Weighted cluster bounds for the Kondo lattice model on the face-centred cubic lattice at n = 4/3

Spin-½ electrons move on an infinite three-dimensional lattice. Each site i also has a localized spin ½, labelled i′. The bond vectors, in the lattice basis, are (1,0,0), (0,1,0), (0,0,1), (1,0,−1), (1,−1,0), (0,1,−1). Each site has twelve bonds.

  H = −Σ_bonds t T_ij + Σ_sites J_K S_i·S_i′,

with T_ij = Σ_σ (c†_iσ c_jσ + h.c.), n_i = n_i↑ + n_i↓ and S_i the spin at i. Here t = 1 and J_K = 1. There are n = 4/3 electrons per site, and e is the ground-state energy per site. How well do clusters of 2 to 6 sites, and stars, bound e from below?

Bounds are rounded outwards (lower ones down, upper ones up), and levels are rounded down unless marked “about”. Unless stated otherwise, gaps and percentages come from the printed numbers.

Single bonds. Sharing each site's terms equally among its bonds writes H as a sum of two-site operators h.
  6 per cell: h = −T_12 + (1/12)(S_1·S_1′ + S_2·S_2′). With N = 0 to 4 electrons the lowest levels are 0, −1/48 − (1/24)√601 ≥ −1.0424, −2.0014, −1/48 − (1/24)√601 ≥ −1.0424 and 0.
A bond holds N = 8/3 on average, and the cheapest mixture has N = 2 and 3, with weights 1/3 and 2/3, so e ≥ 6 × [1/3 × (−2.0014) + 2/3 × (−1.0424)] = −8.1724.

Stars. Give each site its own terms, with μ = 1.2, and half of each of its bonds. Its neighbours then enter through a single orbital 2, with hopping ½√(Σt²).
  Σt² = 12 × 1², so h = −√3 T_12 + S_1·S_1′ − 1.2 n_1, with lowest levels 0, −0.975 − 0.175√129 ≥ −2.9627, −4.8925, −3.9217 and −2.4 for N = 0 to 4.
So e ≥ −4.8925 + 1.2 × 4/3 = −3.2925.

Upper bounds come from trial states. Uncorrelated sites, filled at random so as to minimize just the on-site terms, have energy −0.5. A Fermi sea among frozen local spins (a net spin of 0.46 per site) gives e ≤ −2.1106. Separate rods holding 5/12 of the bonds, in matrix-product states of bond dimension 50, give e ≤ −1.3693. A gap is the distance from a lower bound to −2.1106, relative to the energy −0.5 + 2.1106 = 1.6106 gained over the uncorrelated sites.

Anderson's clusters. Averaging a ground state over the lattice's symmetries keeps its energy and gives equivalent terms equal means. So if a cluster operator h has the same total coefficient, for each type of term, as one cell of H − μ Σ n_i, then e − (4/3)μ = ⟨h⟩, which is at least the lowest level λ of h over all sectors of particle number and Sᶻ. Each bound has its own best μ, and a cluster's means refer to a mixture of the lowest states of h with the right density. The table gives the lower bound on e when each total is shared equally, and when the shares are optimized. Sites are named by position, so 100 is the site at (1,0,0).
row | sites | shape | bonds | largest sector | equal weights | optimized | gap | seconds
(a) | 000 001 010 | triangle | 3 | 56 | −4.3815 | −4.3815 | 141% | <0.1
(b) | 000 001 010 100 | complete graph | 6 | 346 | −3.0963 | −3.0963 | 61% | 0.1
(c) | 010 011 100 101 110 | four triangles | 8 | 2252 | −4.3241 | −4.0586 | 121% | 1
(d) | 001 002 010 011 101 | five triangles | 8 | 2252 | −3.6836 | −3.0714 | 60% | 1
(e) | 001 010 011 100 101 110 | eight triangles | 12 | 15184 | −4.0241 | −4.0241 | 119% | 11
(f) | 011 012 021 101 110 111 | eight triangles | 11 | 15184 | −3.2877 | −3.0310 | 57% | 23
With equal weights (c), (d), (e) and (f) each lose to some smaller cluster. Optimized, (d) with 5 sites beats every equal-weight row. At equal size, optimized (f) beats (e) despite having fewer bonds.

Number the sites as listed, from 1. Row (c) has bonds 12 13 15 24 25 34 35 45. Its optimized weights, at μ = 4.67, round to
  h = −2.3(T_12 + T_13 + T_24 + T_34)/4 − 3.7(T_15 + T_25 + T_35 + T_45)/4 + 0.96(S_1·S_1′ + S_2·S_2′ + S_3·S_3′ + S_4·S_4′)/4 + 0.04 S_5·S_5′ − 2.89(n_1 + n_2 + n_3 + n_4)/4 − 1.78 n_5.
With 0, 1, 2, … electrons the lowest levels are about 0.00, −3.73, −7.36, −8.21, −9.06, −9.67, −10.285, −10.285, −10.23, −9.87, −9.34. The proved minimum gives e ≥ −10.2853 + 4.67 × 4/3 ≥ −4.0587. A separate certificate, not shown, has less rounded coefficients, and its own minimum over all particle numbers gives −4.0586.

Row (d) has bonds 12 13 14 15 24 25 34 45. In its certificate, at μ = 4.24, h is the sum over rows of the coefficient times the average of the operators.
operators | equal share | mean at equal shares (uncertified) | optimized coefficient, rounded
T_ij, total −6:
  T_12, T_15, T_24, T_45 | 1/2 | 0.65 | −3.9
  T_13, T_34 | 1/4 | 1.02 | −0.16
  T_14 | 1/8 | −0.37 | −0.99
  T_25 | 1/8 | 0.39 | −0.95
S_i·S_i′, total 1:
  S_1·S_1′, S_4·S_4′ | 2/5 | −0.20 | 0.44
  S_2·S_2′, S_5·S_5′ | 2/5 | −0.27 | 0.44
  S_3·S_3′ | 1/5 | −0.03 | 0.12
n_i, total −4.24:
  n_1, n_4 | 2/5 | 1.32 | −2.12
  n_2, n_5 | 2/5 | 1.32 | −2.05
  n_3 | 1/5 | 1.39 | −0.07
The levels are about 0.00, −4.05, −7.93, −8.19, −8.43, −8.60, −8.726, −8.726, −8.703, −8.60, −8.48. The proved minimum gives e ≥ −8.7265 + 4.24 × 4/3 ≥ −3.0732. A separate certificate with less rounded coefficients gives −3.0714. Equal weights let ⟨T_13⟩ exceed ⟨T_14⟩ by 1.39, and the optimum brings both to about 0.44.

Reweighting (d) gains 0.6122, or 39% of its gap at equal weights. By the unrounded bounds of separate runs, reweighting only T_ij gives 44% of that gain, only S_i·S_i′ gives 15% and only n_i gives 1%. Reweighting all but T_ij gives 15%, all but S_i·S_i′ gives over 99% and all but n_i gives 73%.

The gap 0.9608 of (d) splits among the terms of H by the difference of their uncertified means:
term | coefficient per site | mean in the bound | in the best trial state | part of the gap
T_ij | −6 | 0.444 | 0.349 | 0.570
S_i·S_i′ | 1 | −0.409 | −0.018 | 0.391

Result: −3.0310 ≤ e ≤ −2.1106, a gap of 57%. The lower bound comes from row (f), by a separate certificate that is not shown.